Blume–Emery–Griffiths model on the cation lattice of the Th₃P₄ structure type, with J₁, K₁ and D

The infinite cation lattice of the Th₃P₄ structure type has sites (1,0,−2), (−2,1,0), (2,3,0), (0,−2,1), (3,0,2), (0,2,3), repeated with periods (4,4,4), (4,−4,4) and (−4,4,4), with metric R² = x² + y² + z². Each site has a spin S = 0 or ±1, and H = Σ J SᵢSⱼ + Σ K Sᵢ²Sⱼ² + Σ D Sᵢ², counting each pair once, with couplings labelled by symmetry class.

class | R² | example | pairs per site
1 | 14 | (−2,1,0) to (0,−2,1) | 4

Bound the ground-state energy per site, E₀, for (J₁, K₁, D) = (4, 3, 1), (3, 1, 6) and (1, −1, 1).

With spatial averages Q = ⟨S²⟩, C = ⟨SᵢSⱼ⟩ and X = ⟨Sᵢ²Sⱼ²⟩, the energy per site is E = 4J₁C₁ + 4K₁X₁ + DQ. An inequality that holds in every state of a small cluster can be averaged over all the cluster's symmetry images. That makes it a linear constraint on these moments in any configuration, periodic or not. Below, a, b, c, … are the values on a cluster's sites, in order, and brackets give the classes of their pairs. Each step adds a constraint that the last optimum violates, and minimizes E again. The steps were picked from a wider search, with the final certificate known.

For (4, 3, 1), E = Q + 16C₁ + 12X₁. Term by term, E ≥ −16 at the moments (Q, C₁, X₁) = (0, −1, 0).
On the pair a (−2,1,0), b (0,−2,1) [in class 1], ab + a²b² ≥ 0 in all 3² states, so L₁ = C₁ + X₁ ≥ 0. It was −1 at the last optimum; now linear programming gives E ≥ −4 at (0, −1, 1).
On the sites of L₁, a² − a²b² ≥ 0 in all 3² states, so L₂ = Q − X₁ ≥ 0. It was −1; now E ≥ −3 at (1, −1, 1).
On the equilateral triangle a (1,0,−2), b (−2,1,0), c (0,−2,1) [all pairs in class 1], 2a² + 2b² + 2c² + 3ab + 3ac + 3bc − a²b² − a²c² − b²c² ≥ 0 in all 3³ states, so L₃ = 2Q + 3C₁ − X₁ ≥ 0. It was −2; now E ≥ −1 at (1, −1/2, 1/2).
On the sites of L₁, −a² − b² + a²b² ≥ −1 in all 3² states, so L₄ = 1 − 2Q + X₁ ≥ 0. It was −1/2; now E ≥ −2/3 at (2/3, −1/3, 1/3).
The certificate is E + 2/3 = (25/2)L₁ + (7/6)L₃ + (2/3)L₄, in which no term is negative. From above, a search of periodic cells suggests S = −1 where x ≡ 2 mod 4; S = +1 for 0; otherwise S = 0 (6-site cell). Per cell SᵢSⱼ sums to −8 over 24 pairs, which matches the optimum, so E₀ = −2/3.
Relative to the ordering energy (a uniformly random configuration’s energy minus this one’s), 6 + 2/3 = 20/3, the gap went 230%, 50%, 35%, 5.0%, 0, and dropping one constraint reopens it to 63% (L₁), 35% (L₃) or 5.0% (L₄). For general couplings the multipliers are (8K₁ + D)/2 on L₁, (8J₁ − 8K₁ − D)/6 on L₃ and (4J₁ − 4K₁ − 2D)/3 on L₄. Varying K₁ alone, the proof holds for −1/8 ≤ K₁ ≤ 7/2. Below −1/8 the structure is beaten by S = −1 where y ≡ 2, 3 mod 4; otherwise S = +1 (6-site cell), with moments (1, −1/3, 1). Above 7/2 it is beaten by S = 0 everywhere, with moments (0, 0, 0).

For (3, 1, 6), E = 6Q + 12C₁ + 4X₁. With L₁ to L₄, E ≥ 0 at (0, 0, 0).
The certificate is E = 6L₁ + 2L₃ + 2Q. Take S = 0 everywhere. Per cell SᵢSⱼ sums to 0 over 24 pairs, which matches the optimum, so E₀ = 0.
Relative to the ordering energy, 52/9, dropping one constraint reopens the gap to 17% (L₁) or 35% (L₃). As X₁ = (3/4)L₁ − (1/4)L₃ + (1/2)Q, and X₁ ≥ 0 always, any configuration within ε of E₀ has 0 ≤ X₁ ≤ (1/4)ε.

For (1, −1, 1), E = Q + 4C₁ − 4X₁. With L₁ to L₄, E ≥ −13/3 at (1, −1/3, 1).
The certificate is E + 13/3 = (4/3)L₃ + (5/3)(1 − Q) + (8/3)(1 − X₁). Take S = −1 where y ≡ 2, 3 mod 4; otherwise S = +1 (6-site cell). Per cell SᵢSⱼ sums to −8 over 24 pairs, which matches the optimum, so E₀ = −13/3.
Relative to the ordering energy, −10/9 + 13/3 = 29/9, dropping one constraint reopens the gap to 83% (L₃). In this structure (2,3,0) and (2,5,4) and their periodic copies can each change at no cost, and no two share a term, so the residual entropy is at least (1/3) ln 2 per site.

The searches whose results were kept took 0.3 s.